A Landau-level droplet of 20 bosons at L = 18 with Coulomb repulsion: bounds from pair numbers

20 bosons in the plane are restricted to one Landau level, with orbitals of angular momentum 0, 1, 2, … and total angular momentum L = 18, which leaves 385 states. A pair of relative angular momentum m (even) has the energy V_m = (2m − 1)!!/(2m)!!, which is 1/r in the lowest level, scaled. Bound the least interaction energy E.

After allowing for any numerical error, bounds are rounded outwards (lower ones down, upper ones up).

The energy is Σ V_m n_m, where n_m ≥ 0 is the mean number of pairs with that m, so conditions on the n_m bound it from below. The m of the 190 pairs sum to 20/2 times the part of L that isn't in the centre of mass, so Σ m n_m ≤ 20·18/2 = 180, a mean m ≤ 18/19. The optimum, on the convex hull of V_m, is n₀ = 100 and n₂ = 90, with V₀ = 1 and V₂ = 3/8, so E ≥ 100·1 + 90·(3/8) → 133.75.

The guiding-centre structure factor at wave number √x is a mean square. Averaged over directions, that says S(x) = 10 exp(x/2) + Σ n_m L_m(x) ≥ 0, with Laguerre's L_m. That optimum satisfies this at all 19 points tried, so nothing is gained.

From above, the best single configuration, in the orbitals 0² 1¹⁸ (exponents are occupations), has n₀, n₂, …, n₁₄ ≈ 113.50, 76.50, 0, 0, 0, 0, 0, 0 and, from all its unrounded n_m, E ≤ 142.19. Diagonalization gives 100.00, 90.00, 0, 0, 0, 0, 0, 0 and E ≤ 133.76. So the pair bound is already sharp, to within 10⁻⁶ before rounding.

For L = 15 to 20, the best of these methods, rerun at each L, put E in [143.12, 143.13], [140.00, 140.01], [136.87, 136.88], [133.75, 133.76], [130.62, 130.63], [127.50, 127.51]. So it falls strictly on reaching L = 16, 17, 18, 19 and 20, where the lowest state can't be a centre-of-mass excitation.